# Anderson's bound from overlapping clusters, with boundary terms: 6 electrons in 5 orbitals of methanediol with its C–H6 bond stretched to 1.25 Å

Methanediol (CH₄O₂, SMILES OCO, with its heavy atoms numbered from the left), with its C–H6 bond stretched from 1.10 to 1.25 Å. Bond lengths in Å: C–O3 1.39. We keep 6 electrons in 5 atom-centred combinations of RHF/def2-SVP orbitals, and freeze the other 20. They are 1 = sp(C→O3), 2 = sp(O3→C), 3 = sp(C→H6), 4 = s(H6), 5 = p(O3). Only the Coulomb integrals (pp|qq) and the larger exchange integrals (pq|pq) are kept, and the mean field of the others is included in h. Off-diagonal elements of h that are smaller than 40 millihartree are dropped.

H = Σ h_pq E_pq + ½ Σ (pq|rs) (E_pq E_rs − δ_qr E_ps), where E_pq = a†_p↑ a_q↑ + a†_p↓ a_q↓. It is defined by these rounded integrals, in units of 10 millihartree, with h_pq = h_qp and (pq|rs) = (qp|rs) = (rs|pq). Any others are zero.
h11 = −276, h22 = −358, h33 = −257, h44 = −193, h55 = −308, h12 = −49, h13 = −5, h23 = −5, h34 = −31, h35 = 9
(11|11) = 78, (11|22) = 54, (11|33) = 63, (11|44) = 34, (11|55) = 42, (22|22) = 104, (22|33) = 39, (22|44) = 26, (22|55) = 77, (33|33) = 79, (33|44) = 46, (33|55) = 33, (44|44) = 76, (44|55) = 23, (55|55) = 76
(13|13) = 6, (25|25) = 7

Proved bounds are rounded outwards, and the gaps between them come from the printed numbers. Means, estimates and other approximate numbers below are rounded one at a time, so a list of them can miss its exact total in the last digit, and one that shows as zero may just be small. The bounds and gains that are used to compare choices come from unrounded coefficients, so a proof with rounded ones can differ from them. Choices that are combined are tuned again together, so their gains do not simply add.

The aim is to bound the lowest energy E of 6 electrons from below. If H is a sum of terms H_c on small clusters, and each has the lowest level e_c, then every H_c − e_c is a sum of squares, and E ≥ Σ e_c. Let z1 = E_11 − 1 be the excess of electrons in orbital 1, S1 its spin, T12 = E_12 + E_21 a hop and P12 = (E_12² + E_21²)/2 a pair hop, and so on.

## A trial state

For an upper bound use a Gutzwiller state ψ. Start from the determinant with these molecular orbitals, given as unnormalized combinations of orbitals 1 to 5:
two electrons in each of (31, 50, 2, −2, 0), (1, 0, 43, 50, −1) and (0, 0, −2, 3, 50)
Expand it in occupations of the original orbitals, and multiply each term by g_p for every doubly occupied p, with g = (1, 0.7, 0.95, 0.6, 0.7).
Summing exactly over its determinants gives ⟨z⟩ ≈ (−0.25, 0.24, 0.07, −0.05, 0.99) and E ≤ −1157.29.

## Making H short-ranged

Choose a few clusters so that every hop and exchange integral lies in one, preferring those whose couplings are strong and share an orbital: A = {1, 2, 3, 5} and B = {1, 3, 4, 5}. We allow at most three clusters of four orbitals, and stop sooner if an extra one would add little in that respect.
In terms of the z, H has the constant −961.5, the linear terms −47 z1 − 113.5 z2 − 39.5 z3 − 26 z4 − 98.5 z5, and the repulsion ½ Σ J_pq z_p z_q, with J_pq = (pp|qq) − ½ (pq|pq) for p ≠ q and J_pp = (pp|pp). An exchange integral also contributes (pq|pq)(P_pq − 2 S_p·S_q). The repulsion reaches beyond the clusters, so split it into a part that fits inside them and a long-ranged part W(z) that is a sum of squares when the charges add up to zero. The more is kept inside, the less is lost with W. Tuned numerically for clusters that share each term equally, and rounded, the part inside is
0.1 z1² + 19.5 z2² + 2.3 z3² + 19.1 z4² + 21.5 z5² − 17.3 z1 z2 + 9.4 z1 z3 + 0.2 z1 z4 − 6.6 z1 z5 − 3.7 z2 z3 + 32.1 z2 z5 − 10 z3 z4 − 14.7 z3 z5 − 7.1 z4 z5
Exact elimination shows that the rest, W, is nonnegative for charges that add up to zero. So W(z − m) ≥ 0 for m = (−0.2, 0.2, 0.1, −0.1, 1), which is near ⟨z⟩ and has the same sum as z. Dropping that square leaves W(z) − W(z − m), which has at most a constant and terms that are linear in z. Since Σ z = 1, we can also take a tuned chemical potential μ = −4.3 from every linear term and put it in the constant, which matters because the number of electrons in a cluster is not fixed. Then
H ≥ −982.623 + 6.28 z1 − 67.39 z2 + 12.76 z3 + 8.66 z4 − 60.88 z5 + 0.1 z1² + 19.5 z2² + 2.3 z3² + 19.1 z4² + 21.5 z5² − 17.3 z1 z2 + 9.4 z1 z3 + 0.2 z1 z4 − 6.6 z1 z5 − 3.7 z2 z3 + 32.1 z2 z5 − 10 z3 z4 − 14.7 z3 z5 − 7.1 z4 z5 − 49 T12 − 5 T13 − 12 S1·S3 + 6 P13 − 5 T23 − 14 S2·S5 + 7 P25 − 31 T34 + 9 T35

## Equal shares

Divide each term about equally among the clusters that contain it:
HA = 3.1 z1 − 67.39 z2 + 6.4 z3 − 30.4 z5 + 0.1 z1² + 19.5 z2² + 1.1 z3² + 10.8 z5² − 17.3 z1 z2 − 49 T12 + 4.7 z1 z3 − 2.5 T13 − 6 S1·S3 + 3 P13 − 3.3 z1 z5 − 3.7 z2 z3 − 5 T23 + 32.1 z2 z5 − 14 S2·S5 + 7 P25 − 7.3 z3 z5 + 4.5 T35
HB = 3.18 z1 + 6.36 z3 + 8.66 z4 − 30.48 z5 + 1.2 z3² + 19.1 z4² + 10.7 z5² + 4.7 z1 z3 − 2.5 T13 − 6 S1·S3 + 3 P13 + 0.2 z1 z4 − 3.3 z1 z5 − 10 z3 z4 − 31 T34 − 7.4 z3 z5 + 4.5 T35 − 7.1 z4 z5

| cluster | lowest level, rounded down, with its three best numbers of electrons |
| --- | --- |
| A | −107.44 with 4 (singlet); −107.35 with 5 (doublet); −107.32 with 6 (singlet) |
| B | −69.24 with 4 (singlet); −69.16 with 5 (doublet); −69.19 with 6 (singlet) |

So E ≥ −982.623 − 107.44 − 69.24 = −1159.303.

## Where the clusters disagree

The bound can be low because we dropped a square, or because the separate ground states of the clusters fail to fit together into one state of all the electrons. To fit, they must at least agree about the orbitals that they share. We compare seven types of operator on those orbitals: charges, squared charges, products of charges, hops, spin couplings, pair hops and hops times charges, by which we mean (z_p + z_q) T_pq. Here are the means in those ground states, for up to three operators of each type, on which they differ most.

| operator | in each cluster | in ψ |
| --- | --- | --- |
| z1 | −0.29 in A, −0.99 in B | −0.25 |
| z3 | −0.59 in A, 0.07 in B | 0.07 |
| z5 | 0.59 in A, 0.99 in B | 0.99 |
| z1² | 0.49 in A, 0.99 in B | 0.45 |
| z3² | 0.61 in A, 0.39 in B | 0.37 |
| z5² | 0.62 in A, 0.99 in B | 0.99 |
| z1 z3 | 0.11 in A, −0.07 in B | −0.02 |
| T13 | 0.14 in A, 0.18 in B | 0.11 |
| (z1 + z3) T13 | −0.07 in A, −0.11 in B | −0.01 |
| z1 z5 | −0.12 in A, −0.98 in B | −0.24 |
| T15 | 0.12 in A, 0.02 in B | 0.01 |
| P15 | −0.04 in A, 0.00 in B | 0.00 |
| z3 z5 | −0.60 in A, 0.06 in B | 0.06 |
| T35 | −1.50 in A, −0.18 in B | −0.24 |
| S3·S5 | −0.28 in A, 0.00 in B | 0.00 |
| P35 | 0.14 in A, 0.00 in B | 0.00 |
| (z3 + z5) T35 | −0.01 in A, −0.12 in B | −0.15 |

Adding x times an operator to one cluster and taking it from another leaves the sum unchanged. To first order it raises the bound by x times the difference of the means, so it should be added where its mean is larger. But that holds only until another level of a cluster becomes its lowest, which can be almost at once, as tuning μ tends to leave two levels nearly tied. So the means are only a guide. Even operators that aren't in H can be moved.

Here is the bound when some types of operator may be moved in the best way, with μ and the split of the repulsion tuned again each time (computed, not proved). With exactly equal shares it is about −1159.10, and all the types together would give about −1157.64. To find which of them matter, add them one at a time, best first. Stop at four, or once all the rest would gain less than 1 millihartree or 8% of the remaining gap to the upper bound. Besides rounding, two things can make a proof fall short of these bounds: its tuning favours small coefficients, and leaves W a safety margin.

Alone: charges, −1157.82; squared charges, −1158.08; products of charges, −1158.39; hops, −1158.20; spin couplings, −1158.87; pair hops, −1159.03; hops times charges, −1158.44. Take the charges.

Adding next: squared charges, −1157.76; products of charges, −1157.79; hops, −1157.73; spin couplings, −1157.80; pair hops, −1157.81; hops times charges, −1157.81. Take the hops.

## A second bound

Tuned again for that choice, and rounded, the part inside is
0.1 z1² + 34 z2² + z3² + 29.9 z4² + 16.2 z5² − 2.8 z1 z2 − 17.3 z1 z3 − 12.9 z1 z4 − 18.6 z1 z5 − 17.4 z2 z3 + 33.8 z2 z5 − 0.5 z3 z4 − 27.2 z3 z5 − 6.8 z4 z5
Exact elimination shows that the new W is also nonnegative for charges that add up to zero. With the same m, and μ = 11.5,
H ≥ −970.665 + 0.94 z1 − 86.42 z2 + 8.07 z3 − 8.85 z4 − 67.54 z5 + 0.1 z1² + 34 z2² + z3² + 29.9 z4² + 16.2 z5² − 2.8 z1 z2 − 17.3 z1 z3 − 12.9 z1 z4 − 18.6 z1 z5 − 17.4 z2 z3 + 33.8 z2 z5 − 0.5 z3 z4 − 27.2 z3 z5 − 6.8 z4 z5 − 49 T12 − 5 T13 − 12 S1·S3 + 6 P13 − 5 T23 − 14 S2·S5 + 7 P25 − 31 T34 + 9 T35

Letting the charges and hops move, and rounding, gives
HA = −8.3 z1 − 86.42 z2 + 14.6 z3 − 50.6 z5 + 0.1 z1² + 34 z2² + 0.5 z3² + 8.1 z5² − 2.8 z1 z2 − 49 T12 − 8.7 z1 z3 − 3.8 T13 − 6 S1·S3 + 3 P13 − 9.3 z1 z5 − 17.4 z2 z3 − 5 T23 + 33.8 z2 z5 − 14 S2·S5 + 7 P25 − 13.6 z3 z5 + 4.3 T35
HB = 9.24 z1 − 6.53 z3 − 8.85 z4 − 16.94 z5 + 0.5 z3² + 29.9 z4² + 8.1 z5² − 8.6 z1 z3 − 1.2 T13 − 6 S1·S3 + 3 P13 − 12.9 z1 z4 − 9.3 z1 z5 − 0.5 z3 z4 − 31 T34 − 13.6 z3 z5 + 4.7 T35 − 6.8 z4 z5

| cluster | lowest level, rounded down, with its three best numbers of electrons |
| --- | --- |
| A | −129.01 with 4 (singlet); −128.97 with 5 (doublet); −128.91 with 6 (singlet) |
| B | −58.23 with 3 (doublet); −58.27 with 4 (singlet); −58.2 with 6 (singlet) |

So E ≥ −970.665 − 129.01 − 58.27 = −1157.945.

The lower bound is at most 0.66 below the upper bound. Evaluating each nonnegative part in ψ shows where that slack lies.

| part | slack |
| --- | --- |
| the dropped square W(z − m) | 0.08 |
| cluster A, above its lowest level | 0.34 |
| cluster B, above its lowest level | 0.23 |
| rounding of the total and of the rows above | 0.01 |

## Result

So, rounding outwards, −1157.95 ≤ E ≤ −1157.29 is proved for this Hamiltonian. The window is 0.66 wide (about 6.6 millihartree). Diagonalizing in floating point gives E ≈ −1157.64, which isn't part of the proof.

# The same method for 6 electrons in 5 orbitals of methanediol with its C–H6 bond stretched to 1.45 Å

Methanediol (CH₄O₂, SMILES OCO, with its heavy atoms numbered from the left), with its C–H6 bond stretched from 1.10 to 1.45 Å. Bond lengths in Å: C–O3 1.39. We keep 6 electrons in 5 atom-centred combinations of RHF/def2-SVP orbitals, and freeze the other 20. They are 1 = sp(C→O3), 2 = sp(O3→C), 3 = sp(C→H6), 4 = s(H6), 5 = p(O3). Only the Coulomb integrals (pp|qq) and the larger exchange integrals (pq|pq) are kept, and the mean field of the others is included in h. Off-diagonal elements of h that are smaller than 40 millihartree are dropped.

H = Σ h_pq E_pq + ½ Σ (pq|rs) (E_pq E_rs − δ_qr E_ps), where E_pq = a†_p↑ a_q↑ + a†_p↓ a_q↓. It is defined by these rounded integrals, in units of 10 millihartree, with h_pq = h_qp and (pq|rs) = (qp|rs) = (rs|pq). Any others are zero.
h11 = −272, h22 = −355, h33 = −249, h44 = −185, h55 = −306, h12 = −49, h13 = −6, h23 = −4, h34 = −23, h35 = 9
(11|11) = 78, (11|22) = 54, (11|33) = 62, (11|44) = 31, (11|55) = 42, (22|22) = 104, (22|33) = 39, (22|44) = 24, (22|55) = 77, (33|33) = 75, (33|44) = 41, (33|55) = 33, (44|44) = 71, (44|55) = 22, (55|55) = 76
(13|13) = 6, (25|25) = 7

The aim is to bound the lowest energy E of 6 electrons from below.

## A trial state

For an upper bound use a Gutzwiller state ψ. Start from the determinant with these molecular orbitals, given as unnormalized combinations of orbitals 1 to 5:
two electrons in each of (31, 50, 2, −2, 0), (1, 0, 36, 50, −1) and (0, 0, −3, 3, 50)
Expand it in occupations of the original orbitals, and multiply each term by g_p for every doubly occupied p, with g = (1, 0.7, 0.95, 0.55, 0.7).
Summing exactly over its determinants gives ⟨z⟩ ≈ (−0.25, 0.24, −0.02, 0.05, 0.98) and E ≤ −1127.73.

## Making H short-ranged

Choose a few clusters so that every hop and exchange integral lies in one, preferring those whose couplings are strong and share an orbital: A = {1, 2, 3, 5} and B = {1, 3, 4, 5}. We allow at most three clusters of four orbitals, and stop sooner if an extra one would add little in that respect.
In terms of the z, H has the constant −948.5, the linear terms −47 z1 − 112.5 z2 − 39.5 z3 − 31.5 z4 − 97.5 z5, and the repulsion ½ Σ J_pq z_p z_q, with J_pq = (pp|qq) − ½ (pq|pq) for p ≠ q and J_pp = (pp|pp). An exchange integral also contributes (pq|pq)(P_pq − 2 S_p·S_q). The repulsion reaches beyond the clusters, so split it into a part that fits inside them and a long-ranged part W(z) that is a sum of squares when the charges add up to zero. Tuned numerically for clusters that share each term equally, and rounded, the part inside is
19 z2² + 2.6 z3² + 23.4 z4² + 21.2 z5² − 17.9 z1 z2 + 5.6 z1 z3 − 0.5 z1 z4 − 7.5 z1 z5 − 6.9 z2 z3 + 30.8 z2 z5 − 5.9 z3 z4 − 14.4 z3 z5 − 3 z4 z5
Exact elimination shows that the rest, W, is nonnegative for charges that add up to zero. So W(z − m) ≥ 0 for m = (−0.2, 0.2, 0, 0, 1), which is near ⟨z⟩ and has the same sum as z. Dropping that square leaves W(z) − W(z − m), which has at most a constant and terms that are linear in z. Since Σ z = 1, we can also take a tuned chemical potential μ = −6.5 from every linear term and put it in the constant, which matters because the number of electrons in a cluster is not fixed. Then
H ≥ −970.444 + 7.78 z1 − 64.48 z2 + 12.9 z3 − 1.5 z4 − 58.76 z5 + 19 z2² + 2.6 z3² + 23.4 z4² + 21.2 z5² − 17.9 z1 z2 + 5.6 z1 z3 − 0.5 z1 z4 − 7.5 z1 z5 − 6.9 z2 z3 + 30.8 z2 z5 − 5.9 z3 z4 − 14.4 z3 z5 − 3 z4 z5 − 49 T12 − 6 T13 − 12 S1·S3 + 6 P13 − 4 T23 − 14 S2·S5 + 7 P25 − 23 T34 + 9 T35

## Equal shares

Divide each term about equally among the clusters that contain it:
HA = 3.9 z1 − 64.48 z2 + 6.5 z3 − 29.4 z5 + 19 z2² + 1.3 z3² + 10.6 z5² − 17.9 z1 z2 − 49 T12 + 2.8 z1 z3 − 3 T13 − 6 S1·S3 + 3 P13 − 3.8 z1 z5 − 6.9 z2 z3 − 4 T23 + 30.8 z2 z5 − 14 S2·S5 + 7 P25 − 7.2 z3 z5 + 4.5 T35
HB = 3.88 z1 + 6.4 z3 − 1.5 z4 − 29.36 z5 + 1.3 z3² + 23.4 z4² + 10.6 z5² + 2.8 z1 z3 − 3 T13 − 6 S1·S3 + 3 P13 − 0.5 z1 z4 − 3.7 z1 z5 − 5.9 z3 z4 − 23 T34 − 7.2 z3 z5 + 4.5 T35 − 3 z4 z5

| cluster | lowest level, rounded down, with its three best numbers of electrons |
| --- | --- |
| A | −106.18 with 4 (singlet); −106.14 with 5 (doublet); −106.07 with 6 (singlet) |
| B | −53.06 with 4 (singlet); −53 with 5 (doublet); −52.97 with 6 (singlet) |

So E ≥ −970.444 − 106.18 − 53.06 = −1129.684.

## Where the clusters disagree

The bound can be low because we dropped a square, or because the separate ground states of the clusters fail to fit together into one state of all the electrons. Here are the means in those ground states, for up to three operators of each type, on which they differ most.

| operator | in each cluster | in ψ |
| --- | --- | --- |
| z1 | −0.28 in A, −0.98 in B | −0.25 |
| z3 | −0.57 in A, −0.01 in B | −0.02 |
| z5 | 0.58 in A, 0.99 in B | 0.98 |
| z1² | 0.48 in A, 0.98 in B | 0.45 |
| z3² | 0.60 in A, 0.35 in B | 0.35 |
| z5² | 0.60 in A, 0.99 in B | 0.98 |
| z1 z3 | 0.09 in A, 0.00 in B | 0.00 |
| T13 | 0.15 in A, 0.24 in B | 0.12 |
| (z1 + z3) T13 | −0.08 in A, −0.17 in B | −0.02 |
| z1 z5 | −0.10 in A, −0.97 in B | −0.24 |
| T15 | 0.08 in A, 0.03 in B | 0.01 |
| P15 | −0.04 in A, 0.00 in B | 0.00 |
| z3 z5 | −0.59 in A, −0.02 in B | −0.04 |
| T35 | −1.51 in A, −0.24 in B | −0.29 |
| S3·S5 | −0.30 in A, 0.00 in B | −0.01 |
| P35 | 0.15 in A, 0.00 in B | 0.01 |
| (z3 + z5) T35 | −0.01 in A, −0.15 in B | −0.18 |

Here is the bound when some types of operator may be moved in the best way, with μ and the split of the repulsion tuned again each time (computed, not proved). With exactly equal shares it is about −1129.53, and all the types together would give about −1128.13.

Alone: charges, −1128.33; squared charges, −1128.41; products of charges, −1128.82; hops, −1128.57; spin couplings, −1129.26; pair hops, −1129.46; hops times charges, −1128.85. Take the charges.

Adding next: squared charges, −1128.20; products of charges, −1128.29; hops, −1128.24; spin couplings, −1128.31; pair hops, −1128.31; hops times charges, −1128.32. Take the squared charges.

## A second bound

Tuned again for that choice, and rounded, the part inside is
7.7 z1² + 29.1 z2² + 15.8 z3² + 34.3 z4² + 17.1 z5² − 0.1 z1 z2 + 6.1 z1 z3 − 1.4 z1 z4 − 10.1 z1 z5 − 5.5 z2 z3 + 29.8 z2 z5 + 18.3 z3 z4 − 9.5 z3 z5
Exact elimination shows that the new W is also nonnegative for charges that add up to zero. With the same m, and μ = 1,
H ≥ −966.724 + 2.4 z1 − 71.46 z2 + 0.32 z3 − 12.18 z4 − 58.38 z5 + 7.7 z1² + 29.1 z2² + 15.8 z3² + 34.3 z4² + 17.1 z5² − 0.1 z1 z2 + 6.1 z1 z3 − 1.4 z1 z4 − 10.1 z1 z5 − 5.5 z2 z3 + 29.8 z2 z5 + 18.3 z3 z4 − 9.5 z3 z5 − 49 T12 − 6 T13 − 12 S1·S3 + 6 P13 − 4 T23 − 14 S2·S5 + 7 P25 − 23 T34 + 9 T35

Letting the charges and squared charges move, and rounding, gives
HA = −2.7 z1 − 71.46 z2 + 5.6 z3 − 45.2 z5 + 7.6 z1² + 29.1 z2² + 0.3 z3² + 8.5 z5² − 0.1 z1 z2 − 49 T12 + 3 z1 z3 − 3 T13 − 6 S1·S3 + 3 P13 − 5 z1 z5 − 5.5 z2 z3 − 4 T23 + 29.8 z2 z5 − 14 S2·S5 + 7 P25 − 4.8 z3 z5 + 4.5 T35
HB = 5.1 z1 − 5.28 z3 − 12.18 z4 − 13.18 z5 + 0.1 z1² + 15.5 z3² + 34.3 z4² + 8.6 z5² + 3.1 z1 z3 − 3 T13 − 6 S1·S3 + 3 P13 − 1.4 z1 z4 − 5.1 z1 z5 + 18.3 z3 z4 − 23 T34 − 4.7 z3 z5 + 4.5 T35

| cluster | lowest level, rounded down, with its three best numbers of electrons |
| --- | --- |
| A | −123.05 with 4 (singlet); −123.11 with 5 (doublet); −123.18 with 6 (singlet) |
| B | −38.56 with 3 (doublet); −38.54 with 5 (doublet); −38.58 with 6 (singlet) |

So E ≥ −966.724 − 123.18 − 38.58 = −1128.484.

The lower bound is at most 0.76 below the upper bound.

| part | slack |
| --- | --- |
| the dropped square W(z − m) | 0.11 |
| cluster A, above its lowest level | 0.37 |
| cluster B, above its lowest level | 0.26 |
| rounding of the total and of the rows above | 0.02 |

## Result

So, rounding outwards, −1128.49 ≤ E ≤ −1127.73 is proved for this Hamiltonian. The window is 0.76 wide (about 7.6 millihartree). Diagonalizing in floating point gives E ≈ −1128.13, which isn't part of the proof.

# The same method for 6 electrons in 5 orbitals of methanediol with its C–H6 bond stretched to 2.40 Å

Methanediol (CH₄O₂, SMILES OCO, with its heavy atoms numbered from the left), with its C–H6 bond stretched from 1.10 to 2.40 Å. Bond lengths in Å: C–O3 1.39. We keep 6 electrons in 5 atom-centred combinations of RHF/def2-SVP orbitals, and freeze the other 20. They are 1 = sp(C→O3), 2 = sp(O3→C), 3 = sp(C→H6), 4 = s(H6), 5 = p(O3). Only the Coulomb integrals (pp|qq) and the larger exchange integrals (pq|pq) are kept, and the mean field of the others is included in h. Off-diagonal elements of h that are smaller than 40 millihartree are dropped.

H = Σ h_pq E_pq + ½ Σ (pq|rs) (E_pq E_rs − δ_qr E_ps), where E_pq = a†_p↑ a_q↑ + a†_p↓ a_q↓. It is defined by these rounded integrals, in units of 10 millihartree, with h_pq = h_qp and (pq|rs) = (qp|rs) = (rs|pq). Any others are zero.
h11 = −258, h22 = −347, h33 = −221, h44 = −148, h55 = −301, h12 = −49, h13 = −6, h34 = −8, h35 = 8
(11|11) = 79, (11|22) = 54, (11|33) = 58, (11|44) = 22, (11|55) = 43, (22|22) = 104, (22|33) = 37, (22|44) = 18, (22|55) = 77, (33|33) = 63, (33|44) = 27, (33|55) = 32, (44|44) = 58, (44|55) = 17, (55|55) = 77
(13|13) = 5, (25|25) = 7

The aim is to bound the lowest energy E of 6 electrons from below.

## A trial state

For an upper bound use a Gutzwiller state ψ. Start from the determinant with these molecular orbitals, given as unnormalized combinations of orbitals 1 to 5:
two electrons in each of (15, 25, 1, −1, 0), (1, 0, 9, 25, −1) and (0, 0, −6, 5, 50)
Expand it in occupations of the original orbitals, and multiply each term by g_p for every doubly occupied p, with g = (1, 0.7, 0.9, 0.2, 0.7).
Summing exactly over its determinants gives ⟨z⟩ ≈ (−0.27, 0.27, −0.06, 0.10, 0.96) and E ≤ −1049.20.

## Making H short-ranged

Choose a few clusters so that every hop and exchange integral lies in one, preferring those whose couplings are strong and share an orbital: A = {1, 2, 3, 5} and B = {1, 3, 4, 5}. We allow at most three clusters of four orbitals, and stop sooner if an extra one would add little in that respect.
In terms of the z, H has the constant −896, the linear terms −44 z1 − 112.5 z2 − 38 z3 − 35 z4 − 97 z5, and the repulsion ½ Σ J_pq z_p z_q, with J_pq = (pp|qq) − ½ (pq|pq) for p ≠ q and J_pp = (pp|pp). An exchange integral also contributes (pq|pq)(P_pq − 2 S_p·S_q). The repulsion reaches beyond the clusters, so split it into a part that fits inside them and a long-ranged part W(z) that is a sum of squares when the charges add up to zero. Tuned numerically for clusters that share each term equally, and rounded, the part inside is
0.9 z1² + 25 z2² + 6.2 z3² + 34.6 z4² + 12.4 z5² − 11.5 z1 z2 − 5 z1 z3 − 7.6 z1 z4 − 20.2 z1 z5 − 11.9 z2 z3 + 21.9 z2 z5 + 7.3 z3 z4 − 18.9 z3 z5 − 3 z4 z5
Exact elimination shows that the rest, W, is nonnegative for charges that add up to zero. So W(z − m) ≥ 0 for m = (−0.3, 0.3, −0.1, 0.1, 1), which is near ⟨z⟩ and has the same sum as z. Dropping that square leaves W(z) − W(z − m), which has at most a constant and terms that are linear in z. Since Σ z = 1, we can also take a tuned chemical potential μ = −9.2 from every linear term and put it in the constant, which matters because the number of electrons in a cluster is not fixed. Then
H ≥ −924.739 + 21.8 z1 − 58.24 z2 + 15.53 z3 − 12.37 z4 − 42.17 z5 + 0.9 z1² + 25 z2² + 6.2 z3² + 34.6 z4² + 12.4 z5² − 11.5 z1 z2 − 5 z1 z3 − 7.6 z1 z4 − 20.2 z1 z5 − 11.9 z2 z3 + 21.9 z2 z5 + 7.3 z3 z4 − 18.9 z3 z5 − 3 z4 z5 − 49 T12 − 6 T13 − 10 S1·S3 + 5 P13 − 14 S2·S5 + 7 P25 − 8 T34 + 8 T35

## Equal shares

Divide each term about equally among the clusters that contain it:
HA = 10.9 z1 − 58.24 z2 + 7.8 z3 − 21.1 z5 + 0.5 z1² + 25 z2² + 3.1 z3² + 6.2 z5² − 11.5 z1 z2 − 49 T12 − 2.5 z1 z3 − 3 T13 − 5 S1·S3 + 2.5 P13 − 10.1 z1 z5 − 11.9 z2 z3 + 21.9 z2 z5 − 14 S2·S5 + 7 P25 − 9.4 z3 z5 + 4 T35
HB = 10.9 z1 + 7.73 z3 − 12.37 z4 − 21.07 z5 + 0.4 z1² + 3.1 z3² + 34.6 z4² + 6.2 z5² − 2.5 z1 z3 − 3 T13 − 5 S1·S3 + 2.5 P13 − 7.6 z1 z4 − 10.1 z1 z5 + 7.3 z3 z4 − 8 T34 − 9.5 z3 z5 + 4 T35 − 3 z4 z5

| cluster | lowest level, rounded down, with its three best numbers of electrons |
| --- | --- |
| A | −102.53 with 4 (singlet); −102.5 with 5 (doublet); −102.43 with 6 (singlet) |
| B | −23.96 with 4 (singlet); −23.9 with 5 (doublet); −24 with 6 (singlet) |

So E ≥ −924.739 − 102.53 − 24 = −1051.269.

## Where the clusters disagree

The bound can be low because we dropped a square, or because the separate ground states of the clusters fail to fit together into one state of all the electrons. Here are the means in those ground states, for up to three operators of each type, on which they differ most.

| operator | in each cluster | in ψ |
| --- | --- | --- |
| z1 | −0.37 in A, 0.87 in B | −0.27 |
| z3 | −0.28 in A, −0.06 in B | −0.06 |
| z5 | 0.28 in A, 0.99 in B | 0.96 |
| z1² | 0.52 in A, 0.87 in B | 0.46 |
| z5² | 0.33 in A, 0.99 in B | 0.96 |
| z1 z3 | 0.05 in A, −0.17 in B | 0.01 |
| T13 | 0.10 in A, 0.71 in B | 0.20 |
| S1·S3 | 0.02 in A, −0.02 in B | 0.00 |
| (z1 + z3) T13 | −0.06 in A, 0.54 in B | −0.06 |
| z1 z5 | −0.05 in A, 0.85 in B | −0.25 |
| T15 | −0.04 in A, 0.08 in B | 0.03 |
| (z1 + z5) T15 | −0.01 in A, 0.08 in B | 0.01 |
| z3 z5 | −0.33 in A, −0.07 in B | −0.09 |
| T35 | −1.61 in A, −0.22 in B | −0.43 |
| S3·S5 | −0.50 in A, 0.00 in B | −0.01 |
| P35 | 0.16 in A, 0.00 in B | 0.01 |
| (z3 + z5) T35 | 0.00 in A, −0.14 in B | −0.31 |

Here is the bound when some types of operator may be moved in the best way, with μ and the split of the repulsion tuned again each time (computed, not proved). With exactly equal shares it is about −1051.13, and all the types together would give about −1049.67.

Alone: charges, −1050.25; squared charges, −1050.20; products of charges, −1050.55; hops, −1050.45; spin couplings, −1051.02; pair hops, −1051.09; hops times charges, −1050.48. Take the squared charges.

Adding next: charges, −1049.85; products of charges, −1049.91; hops, −1050.13; spin couplings, −1050.11; pair hops, −1050.17; hops times charges, −1050.12. Take the charges.

Adding next: products of charges, −1049.78; hops, −1049.81; spin couplings, −1049.76; pair hops, −1049.84; hops times charges, −1049.78. Take the spin couplings.

## A second bound

Tuned again for that choice, and rounded, the part inside is
0.4 z1² + 19.9 z2² + 16.9 z3² + 43 z4² + 21 z5² − 17.1 z1 z2 + 1.9 z1 z3 − 3 z1 z4 − 13.5 z1 z5 − 9.6 z2 z3 + 24 z2 z5 + 26.5 z3 z4 + 13.6 z4 z5
Exact elimination shows that the new W is also nonnegative for charges that add up to zero. With the same m, and μ = −9.1,
H ≥ −917.65 + 16.61 z1 − 58.83 z2 − 1.87 z3 − 27.45 z4 − 57.86 z5 + 0.4 z1² + 19.9 z2² + 16.9 z3² + 43 z4² + 21 z5² − 17.1 z1 z2 + 1.9 z1 z3 − 3 z1 z4 − 13.5 z1 z5 − 9.6 z2 z3 + 24 z2 z5 + 26.5 z3 z4 + 13.6 z4 z5 − 49 T12 − 6 T13 − 10 S1·S3 + 5 P13 − 14 S2·S5 + 7 P25 − 8 T34 + 8 T35

Letting the squared charges, charges and spin couplings move, and rounding, gives
HA = 9.7 z1 − 58.83 z2 + 2 z3 − 39.9 z5 + 0.2 z1² + 19.9 z2² + 0.3 z3² + 10.5 z5² − 17.1 z1 z2 − 49 T12 + 0.9 z1 z3 − 3 T13 − 7.5 S1·S3 + 2.5 P13 − 6.8 z1 z5 − 9.6 z2 z3 + 24 z2 z5 − 14 S2·S5 + 7 P25 + 4 T35 + S3·S5
HB = 6.91 z1 − 3.87 z3 − 27.45 z4 − 17.96 z5 + 0.2 z1² + 16.6 z3² + 43 z4² + 10.5 z5² + z1 z3 − 3 T13 − 2.5 S1·S3 + 2.5 P13 − 3 z1 z4 − 6.7 z1 z5 + 26.5 z3 z4 − 8 T34 + 4 T35 − S3·S5 + 13.6 z4 z5

| cluster | lowest level, rounded down, with its three best numbers of electrons |
| --- | --- |
| A | −116.7 with 4 (singlet); −116.66 with 5 (doublet); −116.58 with 6 (singlet) |
| B | −15.54 with 3 (doublet); −15.6 with 4 (singlet); −15.53 with 5 (doublet) |

So E ≥ −917.65 − 116.7 − 15.6 = −1049.95.

The lower bound is at most 0.75 below the upper bound.

| part | slack |
| --- | --- |
| the dropped square W(z − m) | 0.06 |
| cluster A, above its lowest level | 0.46 |
| cluster B, above its lowest level | 0.23 |

## Result

So −1049.95 ≤ E ≤ −1049.20 is proved for this Hamiltonian. The window is 0.75 wide (about 7.5 millihartree). Diagonalizing in floating point gives E ≈ −1049.67, which isn't part of the proof.